Two bosons and an impurity in a one-dimensional trap

Two identical bosons A of mass 4 and an atom B of mass 3 move on a continuous line, each in a harmonic trap with ħ = ω = 1. Pairs repel by gδ(x − x′), with g(AA) = 10 and g(AB) = 0.5. E is the second level of even parity of the internal motion, without the centre of mass's ½.

Bounds are rounded outwards (lower ones down, upper ones up). Gaps come from the printed numbers.

In mass-scaled coordinates this is a plane oscillator, where a pair of reduced mass μ makes a δ line of strength γ = g√μ: 10√2 = 14.142 for AA and 0.5√(12/7) = 0.65465 for AB. Each ordering fills a wedge of angle φ, with cos²φ = 2 × (12/7)/4² = 3/14 (62.425°) for AAB and cos²φ = (12/7) × (12/7)/3² = 16/49 (55.150°) for ABA. Free levels are 1, 3, 3, 5, 5, 5, 7, 7, …, and hard cores on all three pairs give 1 + 180°/55.150° in ABA, so 3 ≤ E ≤ 4.264.

In the free states with (2, 0) and (0, 2) quanta along and across AA, √π V = 14.142 × [[1, 0], [0, 1/2]] + 2 × 0.65465 × [[139/392, 99/392], [99/392, 251/392]] ≈ [[14.606, 0.331], [0.331, 7.909]], with eigenvalues 7.893 and 14.622, so first order estimates 3 + 7.893/√π = 7.453, beyond even the hard-core value.

Weinstein weakens each line by letting it act on only n Hermite modes. With G their free resolvent, each negative eigenvalue of 1/γ + G(ε) is a level lifted above ε. Take ε = 3.19 and the mode exp(−x²/2), which leaves 2.69 for the motion across. On one line G = Γ(−1.095)/2Γ(−0.595) = −1.3902. Between lines √π G = Σⱼ C(2j, j) 4⁻ʲ cos²ʲφ/(2j + 1 − ε):
AA and AB: −1/2.19 − (3/28)/0.19 + (27/1568)/1.81 + 0.00307/3.81 + 0.000577/5.81 + …, so the whole series gives G = −0.5699
AB and the other AB: −1/2.19 − (8/49)/0.19 + (96/2401)/1.81 + 0.0109/3.81 + 0.00311/5.81 + …, so G = −0.7280.
On AA and the normalized sum of the AB modes (whose coupling to AA gains √2), 1/γ + G = [[0.0707 − 1.3902, −0.8060], [−0.8060, 1.5275 − 1.3902 − 0.7280]], with eigenvalues −1.84 and −0.071. Of three free levels under 3.19, one can stay, so E ≥ 3.19. At 3.24, [[−1.000, −0.704], [−0.704, −0.164]] lifts one of three, too few.

Rayleigh–Ritz with polynomials in each wedge's polar coordinates gives upper bounds. Gaps are relative to the shift from 3, about 0.926.
n | trial functions | lower | upper | gap | time
1 | hard cores | 3.19 | 4.27 | 117% | 70 ms
2 | 15 | 3.924 | 4.020 | 10% | 80 ms
4 | 45 | 3.925554 | 3.925576 | 0.0024% | 90 ms
8 | 91 | 3.92556001 | 3.92556034 | 3.6×10⁻⁵% | 0.12 s
So 3.92556001 ≤ E ≤ 3.92556034. Eight modes give 3.164 without AA (whose trial ⟨V⟩ is 0.079) and 3.883 without AB (whose trial ⟨V⟩ is 0.013).

The same methods enclose the other low levels of this symmetry.
level | free | bounds (lower at n = 8) | all cores hard
lowest | 1 | [2.4189, 2.4200] | 1 + 180°/62.425° ≈ 3.883 in AAB
third | 3 | [4.3335, 4.3365] | 3 + 180°/62.425° ≈ 5.883 in AAB
fourth | 5 | [5.903523, 5.903531] | 3 + 180°/55.150° ≈ 6.264 in ABA
fifth | 5 | [6.053243, 6.053281] | 1 + 360°/62.425° ≈ 6.767 in AAB
sixth | 5 | [6.2729, 6.2786] | 5 + 180°/62.425° ≈ 7.883 in AAB

Scaling all couplings:
g(AA), g(AB) | lower at n = 16 | upper
1, 0.05 | 3.380448 | 3.380466
5, 0.25 | 3.8387530 | 3.8387592
20, 1 | 3.9757414 | 3.9757423
100, 5 | 4.0745087 | 4.0745117